Anharmonic zero-point energy of singlet FSiI

In dimensionless normal coordinates q ∈ ℝ³, without rotational and Coriolis terms, model singlet FSiI by H = Σωᵢ(pᵢ² + qᵢ²)/2 + V₃ + V₄ + 0.06Σqᵢ⁶, with pᵢ = −i∂ᵢ. In cm⁻¹, ω₁ = 838 (Si–F stretch), ω₂ = 350 (Si–I stretch) and ω₃ = 183 (bend), and

V₃ = −50q₁³ + 6.9q₁²q₂ + 19q₁q₂² − 37q₁q₂q₃ + 17q₁q₃² − 11(q₂³ + q₂²q₃) − 4.4q₃³,
V₄ = 3.9q₁⁴ − 4.6q₁²q₂² + 9.6q₁²q₂q₃ − 4.9q₁²q₃² + 0.73q₂⁴ + 1.8q₂²q₃² + 0.38q₃⁴.

These are the leading terms, rounded, of a fit to B3LYP/def2-TZVPP gradients, and the sextic wall is added by hand. Bound the lowest eigenvalue E. All claims are about this model, not about experiment.

Bounds, including any figure marked "at least", are rounded outwards (lower ones down, upper ones up), and the threshold for t is rounded up. Widths and percentages come from the printed numbers.

The wall is needed. Without it, the potential along q = t(1, 0, 1) is 510.5t² − 37.4t³ − 0.62t⁴, negative beyond t = 11.5, so a wave packet moved out there has arbitrarily low energy.

The harmonic ground state has energy 685.5, plus ¾(3.9 + 0.73 + 0.38) + ¼(−4.6 − 4.9 + 1.8) = 1.8325 from V₄ and 0.3375 from the wall. So E ≤ 687.67. At second order, V₃'s mean slopes lower this by 57²/1676 + 13.05²/700 + 12.1²/366 = 2.582, and its three-quantum states by 1.142 (0.746 from q₁³). The result, 683.946, is no bound.

For polynomials Wᵢ(q), ‖(∂ᵢ + Wᵢ)ψ‖² ≥ 0 says that pᵢ² ≥ ∂ᵢWᵢ − Wᵢ². So E ≥ L if the potential plus Σωᵢ(∂ᵢWᵢ − Wᵢ²)/2 − L is a sum of squares. A semidefinite program finds W and a Gram matrix of size 20, which are then made exact and checked. The slack is the distance from L to the best upper bound, 684.020, relative to the 3.65 by which the harmonic state lies above that.

terms in Wᵢ | coefficients | L | slack | time
linear | 12 | 506.5 | 4860% | 100 ms
linear, and qᵢ², qᵢ³ | 18 | 637.8 | 1270% | 100 ms
any quadratic (without qᵢ³) | 30 | 599.5 | 2320% | 100 ms
cubic in qᵢ and one other mode | 48 | 671.5 | 343% | 200 ms
any cubic | 60 | 683.76 | 7.1% | 200 ms

Ritz's method gives E ≤ 685.12 with up to 2 quanta (10 states), 684.023 with up to 4 quanta (35 states) and 684.020 with up to 6 quanta (84 states). Up to 14 quanta change none of these digits.

The last certificate's largest terms are

W₁ ≈ 0.999q₁ − 0.059q₁² − 0.05 − 0.024q₂q₃ + 0.013q₃²
W₂ ≈ 1.001q₂ − 0.031q₂² − 0.031q₁q₃ + 0.025q₁q₂ − 0.024q₂q₃
W₃ ≈ 0.999q₃ − 0.046 + 0.033q₁q₃ − 0.031q₁q₂ − 0.023q₃²

To first order, −50q₁³ calls for 3·(−50)/2514 = −0.060 as the coefficient of q₁² in W₁; the optimum has −0.059. The dual program is a relaxation: it minimizes the energy over moments of q that obey just these inequalities. The next table gives the fall in L when one Wᵢ alone is kept linear, and uncertified moments for linear W / cubic W / the best Ritz state.

mode | loss | ⟨q⟩ | ⟨q²⟩ | ⟨q⁴⟩
1 (838) | 71 | −0.024 / 0.068 / 0.067 | 0.644 / 0.510 / 0.510 | 22.62 / 0.75 / 0.79
2 (350) | 12 | −0.020 / 0.036 / 0.036 | 0.869 / 0.503 / 0.502 | 23.70 / 0.76 / 0.76
3 (183) | 3.4 | 0.064 / 0.065 / 0.065 | 0.990 / 0.506 / 0.505 | 31.08 / 0.78 / 0.77

Of the first row's slack, the second row (one-mode terms) removes 74%, and the fourth (those and pairs of modes) 93%. For this model of singlet FSiI, 683.76 ≤ E ≤ 684.020, a width of 0.038% of E. The harmonic value 685.5 is too high by at least 1.4, and the second-order one is not excluded. With the wall raised from 0.06, the same methods give [684.22, 684.73] (width 0.51) at 0.18 and [685.6, 687.1] (width 1.5) at 0.6.

Gaps and ratios use the printed bounds unless stated. Intermediate decimals and uncertified values are each rounded from full precision. The final lower bound is the row 'any cubic', and needs its whole certificate, not just the terms printed.